Temple's bound by hand for the lowest S level of charges −3, −1, +6 with masses 4, 1, 16

Particles 1, 2 and 3 have charges −3, −1, +6 and masses 4, 1, 16, and move in continuous space. With ħ = 1,
H = p₁²/8 + p₂²/2 + p₃²/32 − 18/r₁ − 6/r₂ + 3/r₁₂,
where r₁ and r₂ are measured from particle 3 and p₃ = −p₁ − p₂.
The S sector has L = 0 and even parity. Its continuum starts at E∞ = −518.4, the 1s energy of the pair (1, 3), whose reduced mass is 3.2. Enclose its lowest level E₁ with a single exponential, relative to the binding energy B = E∞ − E₁.

Bounds are rounded outwards (lower ones down, upper ones up). Gaps and the final percentages come from the printed numbers.

Removing the recoil. Particle 3's kinetic energy and a share of particle 1's attraction form a hydrogenic problem, so p₃²/32 − 3.6/r₁ ≥ −16 × 3.6²/2. That leaves an atom with a fixed centre:
H ≥ H′ = p₁²/8 + p₂²/2 − 14.4/r₁ − 6/r₂ + 3/r₁₂ − 103.68

The next level. Removing the positive term 3/r₁₂ lowers the first levels to −536.4 (1s1s), −522.9 (1s2s), −520.4 (1s3s) and −519.525 (1s4s). On 1s1s, 1s2s and 1s3s, r₁₂ has the matrix D ≈ [0.251785, −0.0927463, −0.0404037; −0.0927463, 1.00045, −0.308389; −0.0404037, −0.308389, 2.25020], and by Cauchy–Schwarz 1/r₁₂ is at least the operator that is D⁻¹ on them and 0 elsewhere (Bazley's projection). Adding 3D⁻¹ to their energies gives [−523.9507, 1.2770, 0.3985; 1.2770, −519.6381, 0.4700; 0.3985, 0.4700, −518.9952], with eigenvalues −524.313, −519.714 and −518.557. 1s4s and the higher states stay put, so, rounding down, E₂ ≥ −519.72. With no level in between, (H − E₁)(H + 519.72) ≥ 0, which is Temple's E₁ ≥ ⟨H⟩ − σ²/(−519.72 − ⟨H⟩) for a state with ⟨H⟩ < −519.72 and variance σ².

An uncorrelated function. Take φ = exp(−57.6r₁ − r₂), with θᵢ the angle at particle i:
Hφ/φ ≈ −518.931 − 4.9375/r₂ + 3/r₁₂ − 3.6 cos θ₃.
Here ⟨1/r₂⟩ = 1, ⟨1/r₁₂⟩ ≈ 0.9994 and ⟨cos θ₃⟩ = 0, so ⟨H⟩ ≈ −518.931 − 4.938 + 2.998 = −520.871, which rounds up to −520.87. Also ⟨1/r₁₂²⟩ ≈ 1.992, ⟨1/r₂²⟩ = 2, ⟨1/(r₂r₁₂)⟩ ≈ 1.949, ⟨cos² θ₃⟩ = 1/3 and ⟨cos θ₃/r₁₂⟩ ≈ 0.01649. The covariances of 1/r₂, 1/r₁₂ and cos θ₃ are
[1.000, 0.9496, 0; 0.9496, 0.9932, 0.01649; 0, 0.01649, 0.3333].
Weighted by the coefficients in Hφ/φ, the diagonal gives 24.38 + 8.94 + 4.32 and the cross terms −28.49, so σ² ≈ 9.15. Subtracting 9.15/1.15 gives −528.83 ≤ E₁ ≤ −520.87.

A correlated function. Take φ = exp(−57.6r₁ − 0.8r₂ − 0.2r₁₂):
Hφ/φ = −518.765 − 5.15/r₂ + 3.25/r₁₂ − 2.88 cos θ₁ − 0.16 cos θ₂ − 2.88 cos θ₃.
Here ⟨1/r₂⟩ ≈ 0.99988, ⟨1/r₁₂⟩ ≈ 0.99954, ⟨cos θ₁⟩ ≈ 0.013881, ⟨cos θ₂⟩ ≈ 0.99942 and ⟨cos θ₃⟩ ≈ 0.0034702, so ⟨H⟩ ≈ −518.7650 − 5.1494 + 3.2485 − 0.0400 − 0.1599 − 0.0100 = −520.8758, which rounds up to −520.875. The covariances of 1/r₂, 1/r₁₂, cos θ₁, cos θ₂ and cos θ₃ are
[0.999, 0.950, 0.0165, −0.00285, −9.89e-6; 0.950, 0.995, −3.94e-5, −0.00284, 0.0165; 0.0165, −3.94e-5, 0.333, −4.92e-5, −0.333; −0.00285, −0.00284, −4.92e-5, 3.67e-5, −4.95e-5; −9.89e-6, 0.0165, −0.333, −4.95e-5, 0.333].
Weighted by the coefficients in Hφ/φ, the diagonal gives 26.50 + 10.51 + 2.76 + 0.0000009 + 2.76 and the cross terms −37.15, so σ² ≈ 5.38. Subtracting 5.38/1.155 gives −525.54 ≤ E₁ ≤ −520.875.

For scale, a separate calculation with 111 Hylleraas terms gives −522.7193 ≤ E₁ ≤ −522.7173, whose upper end gives B ≈ 4.32. These are several choices of exp(−αr₁ − βr₂ + γr₁₂), some tuned on a coarse grid:
choice | α, β, γ | E₁ ≤ | σ² | E₁ ≥ | gap/B
hydrogenic | 57.6, 96/17, 0 | −518.65 | 346 | none, as ⟨H⟩ > −519.72 | –
tuned for ⟨H⟩ at γ = 0 | 57.6, 2.8, 0 | −522.67 | 43.15 | −537.3 | 3.4
tuned for Temple at γ = 0 | 57.6, 1, 0 | −520.87 | 9.15 | −528.83 | 1.8
tuned for ⟨H⟩ | 57.6, 2.4, −0.5 | −522.707 | 24.45 | −530.90 | 1.9
tuned for Temple | 57.6, 0.8, −0.2 | −520.875 | 5.38 | −525.54 | 1.1
exact cusps | 57.6, 96/17, 2.4 | −521.251 | 993 | −1170 | 150

One more term, ψ = (1 + t f) exp(−57.6r₁ − 0.8r₂ − 0.2r₁₂), with t chosen for the lower bound:
f | t | E₁ ≤ | σ² | E₁ ≥ | gap/B
r₁₂ | 0.024 | −520.83 | 5.18 | −525.50 | 1.1
The table leaves out f = r₁₂², r₁r₂ cos θ₃, (r₁ − r₂)², r₁r₂, r₁, r₂, r₂² and (r₁₂ − r₂), each of which removes under 3% of the lower bound's error. For f = r₁₂, in Lehmann's form, E₁ ≥ −519.72 + ‖(H + 519.72)ψ‖²/⟨ψ|H + 519.72|ψ⟩ ≈ −519.72 − (6.721 + 5.320t + 71.44t²)/(1.156 + 1.519t − 0.08266t²), which at t = 0.024 is at least −525.50.

Measured from −522.7173, that function's upper bound is 44% of B higher and its lower bound 64% lower, against 320% without repulsion. Bazley's small matrix itself gives E₁ ≥ −524.32, which is 37% lower, and so beats every Temple bound from these one- and two-term functions.